Beyond T2 with three-electron density matrices: the pyrrolide ion (C₄H₄N⁻) with C3–H3 and C4–H4 at 1.9 Å, (8e, 8o)

The model geometry is planar C2v, with these bond lengths in Å: C1–C2 1.40; C1–C4, C2–C3 1.38; C3–N, C4–N 1.35; C1–H1, C2–H2 1.09; C3–H3, C4–H4 1.09. Angles: C4–C1–C2 105°, H1–C1–C2 127°, H4–C4–C1 128°. From there C3–H3 and C4–H4 are set to 1.9 Å, the pieces moving rigidly. H is the Coulomb Hamiltonian of 8 electrons in the 8 natural orbitals of a ¹A₁ CASSCF/6-31G solution, with 14 inner orbitals (8 a₁, 1 b₁, 5 b₂) kept full. This finite model is defined by its integrals in double precision, and its lower bounds say nothing about the continuum.

Orbitals (C2v labels; main atomic weights):
1 (b₁): π(C–N); N 2p 62%, C3/C4 2p 32%
2 (a₂): π(C2–C3, C1–C4); C3/C4 2p 69%, C1/C2 2p 30%
3 (a₁): σ(C3–H3, C4–H4); H3/H4 1s 52%, C3/C4 2p 31%
4 (b₂): σ(C3–H3, C4–H4); H3/H4 1s 59%, C3/C4 2p 34%
5 (a₁): σ*(C3–H3, C4–H4); H3/H4 1s 47%, C3/C4 2p 30%
6 (b₂): σ*(C3–H3, C4–H4); C3/C4 2p 47%, H3/H4 1s 41%
7 (b₁): π*(C–N); C3/C4 2p 53%, N 2p 38%
8 (a₂): π*(C–C); C1/C2 2p 62%, C3/C4 2p 31%

The determinant Φ with occupations |22220000⟩ lies at −207.8338 hartree. E is H's lowest singlet eigenvalue, in millihartree (mEh) from there, and −E will be called the correlation energy. How much of the gap that the two-electron conditions leave do the four three-electron conditions close, and which of them matter?

Energy bounds are rounded outwards (lower ones down, upper ones up). The gaps and percentages that follow come from the printed numbers, except the last sentence's shares, which are rounded to add up to 100%.

⟨H⟩ is linear in the one- and two-electron density matrices (the moments), so its minimum under conditions that every state obeys is a lower bound, here certified in interval arithmetic. The minimizing moments are called the optimum. With annihilators a, occupations n = a†a and their total N, ⟨B†B⟩ ≥ 0 for any linear combination B of monomials aa (D), a†a† (Q) or a†a (G). For aaa (T1) or a†aa (T2), the three-electron terms cancel in ⟨B†B + BB†⟩ ≥ 0. The moments are spin-invariant, and obey the sum rules ⟨X(N − 8)⟩ = ⟨XS_z⟩ = 0 for X = 1 or a†a.

Full CI (468 ¹A₁ functions) gives a state Ψ with the leading weights |22220000⟩ 0.803, |22111100⟩ 0.065, |22202000⟩ 0.020, |22022000⟩ 0.018, |02220020⟩ 0.016, |22200200⟩ 0.015. Ψ proves E ≤ −146.6743 and is numerically exact, so a lower bound's gap to that is its own slack. With two-electron moments alone:
conditions | E ≥ | gap | gap over −E | seconds
DQG | −161.87 | 15.1957 | 10% | 0.1
DQG+T1 | −152.62 | 5.9457 | 4.1% | 0.3
DQG+T1+T2 | −147.333 | 0.6587 | 0.45% | 1.7

T1 and T2 each ask only that a sum of two squares be positive. With three-electron moments as further unknowns, each square can be held positive alone: ⟨B†B⟩ ≥ 0 for B of type aaa (D3) and a†a†a† (Q3), which add up to T1, and a†aa (E3) and a†a†a (F3), which add up to T2. The sum rules, now also with X = a†a†aa, tie the 56 electron triples to the 28 pairs. The unknowns grow from 316 to 4,348, and the new conditions are matrices of these sizes, by spatial symmetry.
operators | a₁ | a₂ | b₁ | b₂
D3, Q3, spin 1/2 | 42 | 42 | 42 | 42
D3, Q3, spin 3/2 | 14 | 14 | 14 | 14
E3, F3, spin 1/2 | 128 | 128 | 128 | 128
E3, F3, spin 3/2 | 56 | 56 | 56 | 56

Each line below adds some of them to DQG+T1+T2. An eigenvalue is the least value of a condition's mean square over B with coefficients of norm 1, and the last column has those below −10⁻⁵ of the conditions left out, at the optimum found. That optimum is uncertified. Its three-electron moments do not enter ⟨H⟩ and need not be unique, so one violated inequality can sometimes be mended at no cost, even where the whole condition cannot.
added | E ≥ | gap over −E | share of the DQG+T1+T2 gap closed | seconds | eigenvalues
D3 and Q3 | −147.332 | 0.45% | 0.2% | 41 | E3 −0.0035, F3 −0.0040
E3 | −146.949 | 0.19% | 58% | 47 | D3 −0.00006, Q3 −0.0014, F3 −0.0017
F3 | −146.955 | 0.19% | 57% | 47 | D3 −0.0017, Q3 −0.00006, E3 −0.0024
E3 and F3 | −146.7857 | 0.076% | 83% | 56 | D3 −0.00003, Q3 −0.00004
all four | −146.7833 | 0.074% | 83% | 58 | –

With D3 and Q3, the optimum violates F3, for example on orbitals 3, 4 [σ(C3–H3, C4–H4)] and 6 [σ*(C3–H3, C4–H4)]. Take B₁ = a†₄↑a†₆↑a₃↓ and B₂ = a†₃↑a†₄↑a₆↓.
rounded mean of | Ψ | optimum
B₁†B₁ = n₃↓(1−n₄↑)(1−n₆↑) = n₃↓ − n₃↓n₄↑ − n₃↓n₆↑ + n₃↓n₄↑n₆↑ | 0.0236 | 0.0239
B₂†B₂ = (1−n₃↑)(1−n₄↑)n₆↓ | 0.0058 | 0.0050
B₁†B₂ = (1−n₄↑)a†₃↑a†₃↓a₆↓a₆↑ | −0.0112 | −0.0116
In the last column the cross term's size exceeds the Cauchy–Schwarz limit √(0.0239×0.0050) = 0.0109. For B = B₁ + 2B₂, ⟨B†B⟩ = 0.0239 + 4×0.0050 − 4×0.0116 = −0.0025, against 0.0020 in Ψ. T2 lets this pass, because the optimum's ⟨BB†⟩ is about 3.0, which makes up for it. Imposing this 2×2 block alone gains next to nothing.

With E3, the optimum violates F3, for example on orbitals 1 [π(C–N)], 3, 4 [σ(C3–H3, C4–H4)] and 5, 6 [σ*(C3–H3, C4–H4)]. Take B₁ = a†₅↓a†₆↑a₁↓, B₂ = a†₅↑a†₆↓a₁↓, B₃ = a†₃↑a†₄↓a₁↓ and B₄ = a†₃↓a†₄↑a₁↓.
rounded mean of | Ψ | optimum
B₁†B₁ = n₁↓(1−n₅↓)(1−n₆↑) = n₁↓ − n₁↓n₅↓ − n₁↓n₆↑ + n₁↓n₅↓n₆↑ | 0.85979 | 0.85899
B₂†B₂ = n₁↓(1−n₅↑)(1−n₆↓) | 0.85959 | 0.85875
B₃†B₃ = n₁↓(1−n₃↑)(1−n₄↓) | 0.03894 | 0.03870
B₄†B₄ = n₁↓(1−n₃↓)(1−n₄↑) | 0.03894 | 0.03866
B₁†B₂ = n₁↓a†₅↑a†₆↓a₆↑a₅↓ | −0.03310 | −0.03316
B₁†B₃ = n₁↓a†₃↑a†₄↓a₆↑a₅↓ | −0.12266 | −0.12221
B₁†B₄ = n₁↓a†₃↓a†₄↑a₆↑a₅↓ | 0.13041 | 0.13057
B₂†B₃ = n₁↓a†₃↑a†₄↓a₆↓a₅↑ | 0.13041 | 0.13060
B₂†B₄ = n₁↓a†₃↓a†₄↑a₆↓a₅↑ | −0.12264 | −0.12221
B₃†B₄ = n₁↓a†₃↓a†₄↑a₄↓a₃↑ | −0.03307 | −0.03273
For B = 2B₁ − 2B₂ + 7B₃ − 7B₄, the last column gives ⟨B†B⟩ = 4×0.85899 + 4×0.85875 + 49×0.03870 + 49×0.03866 + 8×0.03316 − 28×0.12221 − 28×0.13057 − 28×0.13060 − 28×0.12221 + 98×0.03273 = −0.02210, against 0.02794 in Ψ. T2 lets this pass, because the optimum's ⟨BB†⟩ is about 2.0, which makes up for it. Imposing this 4×4 block alone gains next to nothing.

With F3, the optimum violates E3, for example on orbitals 1 [π(C–N)], 3, 4 [σ(C3–H3, C4–H4)], 5, 6 [σ*(C3–H3, C4–H4)] and 8 [π*(C–C)]. Take B₁ = a†₅↓a₅↑a₄↑, B₂ = a†₅↓a₆↑a₃↑ and B₃ = a†₁↓a₈↑a₅↑.
rounded mean of | Ψ | optimum
B₁†B₁ = n₄↑n₅↑(1−n₅↓) = n₄↑n₅↑ − n₄↑n₅↑n₅↓ | 0.020447 | 0.020600
B₂†B₂ = n₃↑(1−n₅↓)n₆↑ | 0.017927 | 0.017914
B₃†B₃ = (1−n₁↓)n₅↑n₈↑ | 0.000134 | 0.000100
B₁†B₂ = (1−n₅↓)a†₄↑a†₅↑a₆↑a₃↑ | 0.017677 | 0.017677
B₁†B₃ = n₅↑a†₁↓a†₄↑a₈↑a₅↓ | 0.000548 | 0.000766
B₂†B₃ = a†₃↑a†₆↑a₅↓a†₁↓a₈↑a₅↑ = a†₁↓a†₃↑a†₆↑a₈↑a₅↓a₅↑ | 0.000302 | 0.000117
For B = B₁ − B₂ − 4B₃, the last column gives ⟨B†B⟩ = 0.020600 + 0.017914 + 16×0.000100 − 2×0.017677 − 8×0.000766 + 8×0.000117 = −0.000432, against 0.003196 in Ψ. T2 lets this pass, because the optimum's ⟨BB†⟩ is about 14, which makes up for it. Imposing this 3×3 block alone gains next to nothing.

The optima can be compared with Ψ. In this selection, n with no arrow counts both spins, and S is an orbital's spin.
rounded mean of | Ψ | all four | DQG+T1+T2 | DQG
n₁ | 1.946 | 1.945 | 1.945 | 1.932
n₂ | 1.945 | 1.944 | 1.942 | 1.911
n₃ | 1.847 | 1.847 | 1.847 | 1.844
n₄ | 1.839 | 1.838 | 1.838 | 1.825
n₅ | 0.168 | 0.169 | 0.170 | 0.199
n₆ | 0.146 | 0.147 | 0.147 | 0.153
n₇ | 0.067 | 0.067 | 0.069 | 0.079
n₈ | 0.042 | 0.042 | 0.043 | 0.056
a†₅↑a†₅↓a₄↓a₄↑ | −0.144 | −0.145 | −0.145 | −0.167
a†₅↑a†₅↓a₃↓a₃↑ | −0.136 | −0.136 | −0.136 | −0.134
a†₇↑a†₇↓a₁↓a₁↑ | −0.134 | −0.134 | −0.135 | −0.163
S₅·S₆ | −0.051 | −0.051 | −0.051 | −0.049
S₃·S₄ | −0.051 | −0.051 | −0.051 | −0.047

So −146.7833 ≤ E ≤ −146.6743. The three-electron conditions divide the gap by about 0.6587/0.1090 = 6.0, for 34 times the run time. What is left is the sum of the certificate's squares in Ψ. In the one found, before rounding, E3 holds 49%, F3 holds 46%, Q3 holds 3% and the others 2%.